20 free fermions in a floor plan of eleven rectangles

A B · ·
C D · ·
E F G ·
H I J K

The lettered columns are 3, 1, 2 and 2 wide, and the rows, from the top, 1, 3, 3 and 1 high. Spinless fermions fill the lowest 20 levels λₙ of the continuum −∇² in their union, which has hard walls. Bound each level and the total energy. Which particle numbers close a shell?

Bounds, including those on the gaps between levels, are rounded outwards (lower ones down, upper ones up). Gaps and percentages come from the printed bounds.

With area 42, the Li–Yau bound on the sum is 2π×20²/42 ≥ 59.83. Cutting the region into rectangles, and freeing each side that isn't entirely wall, lowers every level. A rectangle's levels are π² times the sum of (half-waves/length)² along x and y:

piece | size | hard on | levels/π²
ABCD | 4×4 | left, right, top | (1/4)² + (1/8)² = 5/64; (1/4)² + (3/8)² = 13/64; (1/2)² + (1/8)² = 17/64; (1/2)² + (3/8)² = 25/64; (1/4)² + (5/8)² = 29/64; (3/4)² + (1/8)² = 37/64; (1/2)² + (5/8)² = 41/64; (3/4)² + (3/8)² = 45/64; too high: (1/4)² + (7/8)² = 53/64
EFGHIJ | 6×4 | left, bottom | (1/12)² + (1/8)² = 13/576; (1/4)² + (1/8)² = 5/64; (1/12)² + (3/8)² = 85/576; (5/12)² + (1/8)² = 109/576; (1/4)² + (3/8)² = 13/64; (5/12)² + (3/8)² = 181/576; (7/12)² + (1/8)² = 205/576; (1/12)² + (5/8)² = 229/576; (1/4)² + (5/8)² = 29/64; (7/12)² + (3/8)² = 277/576; (5/12)² + (5/8)² = 325/576; (3/4)² + (1/8)² = 37/64; (3/4)² + (3/8)² = 45/64; too high: (7/12)² + (5/8)² = 421/576
K | 2×1 | right, bottom, top | too high: (1/4)² + 1 = 17/16

Hard partitions raise every level:

piece | size | levels/π²
ABCD | 4×4 | (1/4)² + (1/4)² = 1/8; (1/4)² + (1/2)² = 5/16; (1/2)² + (1/4)² = 5/16; (1/2)² + (1/2)² = 1/2; (1/4)² + (3/4)² = 5/8; (3/4)² + (1/4)² = 5/8; (1/2)² + (3/4)² = 13/16; (3/4)² + (1/2)² = 13/16; too high: (1/4)² + 1 = 17/16
EFGHIJ | 6×4 | (1/6)² + (1/4)² = 13/144; (1/3)² + (1/4)² = 25/144; (1/6)² + (1/2)² = 5/18; (1/2)² + (1/4)² = 5/16; (1/3)² + (1/2)² = 13/36; (1/2)² + (1/2)² = 1/2; (2/3)² + (1/4)² = 73/144; (1/6)² + (3/4)² = 85/144; (1/3)² + (3/4)² = 97/144; (2/3)² + (1/2)² = 25/36; (5/6)² + (1/4)² = 109/144; (1/2)² + (3/4)² = 13/16; too high: (5/6)² + (1/2)² = 17/18
K | 2×1 | too high: (1/2)² + 1 = 5/4

Crouzeix–Raviart levels μₙ on triangles of diameter at most h give 1/λₙ ≤ 1/μₙ + (0.1893h)² (Liu). This proves λ₂₂ ≥ 8.42, which lets the Lehmann–Goerisch method turn 21 piecewise polynomial Ritz functions into lower bounds. Level by level, there are four lower bounds and two upper ones:

n | ≥ cut | ≥ enclosing 8×8 box | ≥ Liu | ≥ Lehmann | ≤ Ritz | ≤ partitioned
1 | 0.222 | 0.308 | 0.632 | 0.63475 | 0.63476 | 0.892
2 | 0.771 | 0.771 | 1.061 | 1.06473 | 1.06474 | 1.234
3 | 0.771 | 0.771 | 1.584 | 1.59156 | 1.59157 | 1.714
4 | 1.456 | 1.233 | 1.945 | 1.95790 | 1.95791 | 2.742
5 | 1.867 | 1.542 | 2.567 | 2.58789 | 2.58790 | 3.085
6 | 2.004 | 1.542 | 2.882 | 2.90264 | 2.90265 | 3.085
7 | 2.004 | 2.004 | 3.053 | 3.07683 | 3.07684 | 3.085
8 | 2.621 | 2.004 | 3.333 | 3.36417 | 3.36418 | 3.565
9 | 3.101 | 2.621 | 3.913 | 3.95423 | 3.95425 | 4.935
10 | 3.512 | 2.621 | 4.394 | 4.44391 | 4.44393 | 4.935
11 | 3.855 | 2.775 | 4.814 | 4.87848 | 4.87852 | 5.004
12 | 3.923 | 3.084 | 4.858 | 4.91775 | 4.91778 | 5.826
13 | 4.472 | 3.084 | 5.594 | 5.68778 | 5.68793 | 6.169
14 | 4.472 | 3.855 | 5.824 | 5.90992 | 5.91006 | 6.169
15 | 4.746 | 3.855 | 6.080 | 6.17477 | 6.17490 | 6.649
16 | 5.568 | 4.009 | 6.248 | 6.35363 | 6.35380 | 6.854
17 | 5.705 | 4.009 | 6.760 | 6.87516 | 6.87578 | 7.471
18 | 5.705 | 4.472 | 7.159 | 7.28773 | 7.28833 | 8.020
19 | 6.322 | 4.472 | 7.324 | 7.47424 | 7.47489 | 8.020
20 | 6.939 | 4.934 | 7.816 | 7.96995 | 7.97245 | 8.020

Below, bracketing sums the cut and partitioned columns, and the finer Liu row and the last row sum theirs. The other rows are separate runs. Rows with a polynomial degree use Lehmann–Goerisch and Ritz, on meshes that are plain or graded towards the re-entrant corners. Liu's totals are compared with the last upper bound.

method | size | total ≥ | total ≤ | gap/upper | time
bracketing | 3 and 3 pieces | 70.0 | 97.5 | 28% | –
Liu, h = 0.90 | 478 edges | 72.83 | – | 18% | 80 ms
Liu, h = 0.23 | 7960 edges | 87.84 | – | 1.4% | 1.6 s
degree 2 | 143 functions | no bound, as Ritz value 21 is 8.896 | 93.79 | – | 10 ms
degree 3 | 340 functions | 85.4 | 89.6 | 4.7% | 50 ms
degree 3, graded | 544 functions | 86.0 | 89.5 | 3.9% | 70 ms
degree 5, graded | 2146 functions | 89.1080 | 89.1132 | 0.0058% | 0.2 s

With λ₂₁ ≥ 8.13107, the lower bounds' mean spacing is 0.375. The widest proved gaps follow twelve particles (at least 0.770, or 2.1 spacings), four particles (at least 0.629, or 1.7 spacings) and eight particles (at least 0.590, or 1.6 spacings). Even the narrowest, after eleven particles, is at least 0.039, so all 20 levels are simple.